Bounds from concavity in the t–Jz model on the trimerized chain at n = 1/3

Spin-½ electrons move on an infinite one-dimensional lattice with sites A, B and C in each cell, and the operators c are projected so that no site is doubly occupied. Each cell's bonds, with the far end's cell offset in brackets, are of two types:
  α (in trimers): A–B, B–C, with t = 1, Jz = 2
  β (between trimers): C–A(1), with t = 0.5, Jz = 0.5
Each site has two bonds.

  H = Σ_bonds [−t T_ij + Jz(Sᶻ_i Sᶻ_j − (1/4) n_i n_j)],

with T_ij = Σ_σ (c†_iσ c_jσ + h.c.), n_i = n_i↑ + n_i↓ and S_i the spin at i. There are n = 1/3 electrons per site, or 1 per cell, with any magnetization, and e is the ground-state energy per site. Let x = 0.5 be the hopping on the β bonds. What do energy bounds at other values of x prove about w = ⟨∂H/∂x⟩ per site, in any ground state at x = 0.5?

Bounds on e and w are rounded outwards (lower ones down, upper ones up). Gaps come from the printed numbers.

Here w = −(1/3)⟨T_ij on β bonds⟩, averaged over equivalent terms. The ground state at x = 0.5 is a trial state at any other x, so e(x) ≤ e(0.5) + (x − 0.5)w. A lower bound at a larger x therefore limits w from below, and one at a smaller x from above.

Lower bounds come from Anderson's argument. In a symmetry-averaged state equivalent terms have equal means, so one cell of H − μ Σ n_i has the same mean as any cluster operator h with the same total coefficient for each type of term. That mean is at least the lowest level of h over all particle numbers. The equivalent sites are A ~ C. The coefficients are optimized on the sites A0 B0 C0 A1 B1, and then on A0 B0 C0 A1 B1 C1 A2 B2 C2, there with T_ij and S_i·S_j allowed on further pairs, in 4 s a point. Sites are named by position, so B1 is site B of cell 1. Upper bounds are from matrix-product states of bond dimension up to 56. The gap between the two is given relative to the energy that the upper bound gains over uncorrelated sites, filled at random.

At x = 0.5, with sites numbered from 1 as listed, the coefficients on five sites, at μ = −1.3, round to
  h = −0.47 T_12 − 0.96 T_23 − 0.57 T_45 − 0.5 T_34 + 1.28 Sᶻ_1 Sᶻ_2 + 1.39 Sᶻ_2 Sᶻ_3 + 1.33 Sᶻ_4 Sᶻ_5 + 0.5 Sᶻ_3 Sᶻ_4 − 0.14 n_1 n_2 − 0.55 n_2 n_3 − 0.31 n_4 n_5 − 0.125 n_3 n_4 + 0.43 n_1 + 1.25 n_3 + 0.92 n_4 + 0.89 n_2 + 0.41 n_5.
With 0, 1, 2, … electrons the lowest levels are about 0.00, −0.250, −0.250, 0.01, 0.56, 1.65. The proved minimum gives e ≥ [−0.2504 − 1.3]/3 = −0.5168.

At x = 1, the coefficients on five sites, at μ = −1.43, round to
  h = −0.41 T_12 − 0.99 T_23 − 0.6 T_45 − T_34 + 1.26 Sᶻ_1 Sᶻ_2 + 1.4 Sᶻ_2 Sᶻ_3 + 1.34 Sᶻ_4 Sᶻ_5 + 0.5 Sᶻ_3 Sᶻ_4 − 0.03 n_1 n_2 − 0.62 n_2 n_3 − 0.35 n_4 n_5 − 0.125 n_3 n_4 + 0.31 n_1 + 1.42 n_3 + 1.13 n_4 + 0.99 n_2 + 0.44 n_5.
The levels are about 0.00, −0.381, −0.381, −0.15, 0.46, 2.04. The proved minimum gives e ≥ [−0.3815 − 1.43]/3 ≥ −0.6039.

The table's other lower bounds, including all those on 9 sites, come from separate certificates that are not shown. Unless stated otherwise, what follows uses the better lower bound in each row.
x | lower bound, 5 sites | lower bound, 9 sites | upper bound | uncorrelated sites | gap
0 | −0.4771 | −0.4770 | – | – | –
0.125 | −0.4799 | −0.4789 | – | – | –
0.25 | −0.4881 | −0.4851 | −0.4842 | −0.0417 | 0.20%
0.375 | −0.5007 | −0.4954 | – | – | –
0.5 | −0.5168 | −0.5096 | −0.5055 | −0.0417 | 0.88%
0.75 | −0.5567 | −0.5470 | – | – | –
1 | −0.6039 | −0.5930 | −0.5847 | −0.0417 | 1.5%
1.5 | −0.7140 | −0.7030 | – | – | –
2 | −0.8396 | −0.8301 | – | – | –

The chords from x = 0.5 are:
  to 0: w ≤ (−0.5055 + 0.4770)/0.5 ≤ −0.057
  to 0.125: w ≤ (−0.5055 + 0.4789)/0.375 ≤ −0.070
  to 0.25: w ≤ (−0.5055 + 0.4851)/0.25 ≤ −0.081
  to 0.375: w ≤ (−0.5055 + 0.4954)/0.125 ≤ −0.080
  to 0.75: w ≥ (−0.5470 + 0.5055)/0.25 ≥ −0.166
  to 1: w ≥ (−0.5930 + 0.5055)/0.5 ≥ −0.175
  to 1.5: w ≥ (−0.7030 + 0.5055) ≥ −0.198
  to 2: w ≥ (−0.8301 + 0.5055)/1.5 ≥ −0.217
So −0.166 ≤ w ≤ −0.081, from x = 0.75 and 0.25. The trial state has −0.112 (uncertified). With five sites the range is −0.197 to −0.069. The short chord to 0.375 is not the best, and over so small a step the gap 0.0041 amounts to 0.033 in w.

At x = 0.25 the best chords go to 0.375 and 0.125: w ≥ (−0.4954 + 0.4842)/0.125 ≥ −0.090 and w ≤ (−0.4842 + 0.4789)/0.125 ≤ −0.042, against −0.058 in the trial state.
At x = 1 the best chords go to 1.5 and 0.75: w ≥ (−0.7030 + 0.5847)/0.5 ≥ −0.237 and w ≤ (−0.5847 + 0.5470)/0.25 ≤ −0.150, against −0.198 in the trial state.
Thus w falls by at least 0.06 from x = 0.25 to 1. Concavity also fills in the table: e(0.625) is at least the average of −0.5096 and −0.5470, so at least −0.5283, and at most −0.5055 + 0.125 × (−0.081) ≤ −0.5156.